13 + 10 unequal charges on the sphere S⁴ with the logarithmic repulsion −ln r

23 classical particles lie on the unit sphere in ℝ⁵: 13 of kind A with charge q = 1 and 10 of kind B with charge q = 6. A pair at chord distance r has the energy qq′ times −ln r. Enclose the lowest total energy E₀.

Bounds are rounded outwards (lower ones down, upper ones up). Unless stated otherwise, gaps come from the printed bounds, and shares of the gap are rounded so that they add up.

With t = x·y = 1 − r²/2, two unit charges have f(t) = −½ ln(2 − 2t). The zonal polynomials of S⁴ are P₁ = t, P₂ = (5t² − 1)/4, P₃ = (7t³ − 3t)/4, P₄ = (21t⁴ − 14t² + 1)/8, … By the addition theorem, Σ_ij z_i z_j P_k(t_ij) ≥ 0 for any weights z.

First take z = q. Then any h = Σ c_k P_k ≤ f with c₁, c₂, … ≥ 0 gives E₀ ≥ [5329c₀ − 373h(1)]/2, as Σq = 73 and Σq² = 373. That is the Delsarte–Yudin problem for M = 5329/373 ≈ 14.287 equal particles. If their low multipoles vanished, a particle's partners would have Σ t^j = M⟨t^j⟩ − 1, with the uniform average ⟨t^j⟩, that is −1, 1.8574, −1, 0.2246, … The best h of degree m touches f at the nodes t of their Gauss or Radau rule, with weights w, and proves 186.5 Σ w f. The table uses the unrounded t and w.
m | t (w) | f(t) | lower bound
1 | −0.075 (13.29) | −0.3829 | −948.8
2 | −1 (1.8), 0.070 (11.49) | −0.6931, −0.3104 | −897.8
3 | −0.643 (3.9), 0.161 (9.39) | −0.5950, −0.2589 | −886.04

A single h touches f at the same t for all pairs, whatever their charges. Instead give pairs of the kinds a and b their own h_ab = c_ab + Σ G_k[a, b] P_k ≤ f. If the matrices G_k are positive semidefinite, each multipole term T_k = ½ Σ_ij q_i q_j G_k[a_i, a_j] P_k(t_ij) is nonnegative, and E is a constant plus Σ_pairs qq′(f − h_ab) + Σ T_k. A certificate of degree 4, checked in interval arithmetic, is
h_AA = −0.28582 + 0.606 P₁ + 0.2949 P₂ + 0.1737 P₃ + 0.0774 P₄
h_AB = −0.29165 + 0.5697 P₁ + 0.2331 P₂ + 0.0865 P₃ + 0.0066 P₄
h_BB = −0.30068 + 0.5356 P₁ + 0.1843 P₂ + 0.0431 P₃ + 0.0006 P₄
The G_k pass an exact positivity test, with determinants 1.6×10⁻⁵, 1.4×10⁻⁵, 4.2×10⁻⁶, 2.9×10⁻⁶. The constant is qq′c_ab for each pair, less ½q² Σ_k G_k[a, a] for each particle:
E₀ ≥ 78 × (−0.28582) + 780 × (−0.29165) + 1620 × (−0.30068) − 6.5 × 1.152 − 180 × 0.7636 = −881.81856.

Semidefinite programs give the best certificates. The middle columns are the dual optimum's nearest shell with at least 0.05 partners, as t (partners), and are uncertified.
degree | A around A | A around B | B around B | lower bound | seconds
1 | 0.044 (12) | −0.027 (13) | −0.104 (9) | −947.8 | 0.07
2 | 0.271 (11.23) | 0.151 (10.64) | 0.016 (8) | −896.2 | 0.1
4 | 0.612 (5.67) | 0.307 (7.53) | 0.056 (7.38) | −881.79 | 0.2
5 | 0.608 (6.52) | 0.322 (6.58) | 0.057 (7.53) | −881.57 | 0.2
9 | 0.637 (4.78) | 0.328 (6.8) | 0.056 (7.47) | −881.420 | 0.4
16 | 0.637 (4.77) | 0.328 (6.8) | 0.056 (7.47) | −881.420 | 0.8

The best of 800 numerical descents has its nearest pairs in these ranges (up to four in a row).
pairs | t (partners) | energy of all such pairs
A around A | 0.68 to 0.67 (1.85), 0.5 (0.46), 0.43 (0.46), 0.28 (0.46) | −25.048
A around B | 0.49 (0.2), 0.41 to 0.28 (7.5), −0.38 to −0.45 (2.7), −0.57 to −0.65 (2.6) | −236.352
B around B | 0.15 to 0.13 (1.8), 0.06 to −0.05 (5.4), −0.13 (0.2), −0.71 (1.2) | −619.027
So −881.420 ≤ E₀ ≤ −880.427. Relative to the correlation energy (the 195.3 saved over random positions), the gap is 2.9% with a single h of degree 3, and with matrices 34% at degree 1, 8.1% at 2, 0.70% at 4, 0.59% at 5, 0.51% at 9 and 0.51% at 16.

From unrounded values, the last gap comes from f − h on BB pairs (24%), f − h on AB pairs (18%), T₄ (12%), T₆ (12%) and other terms, each no larger (34% in all). In the degree-16 certificate, the top eigenvectors of G₁, G₂, …, times the charges, weight a B 5.59, 4.6, 2.8, 0.53, −0.76, −1.49 times as much as an A, against the charge ratio 6.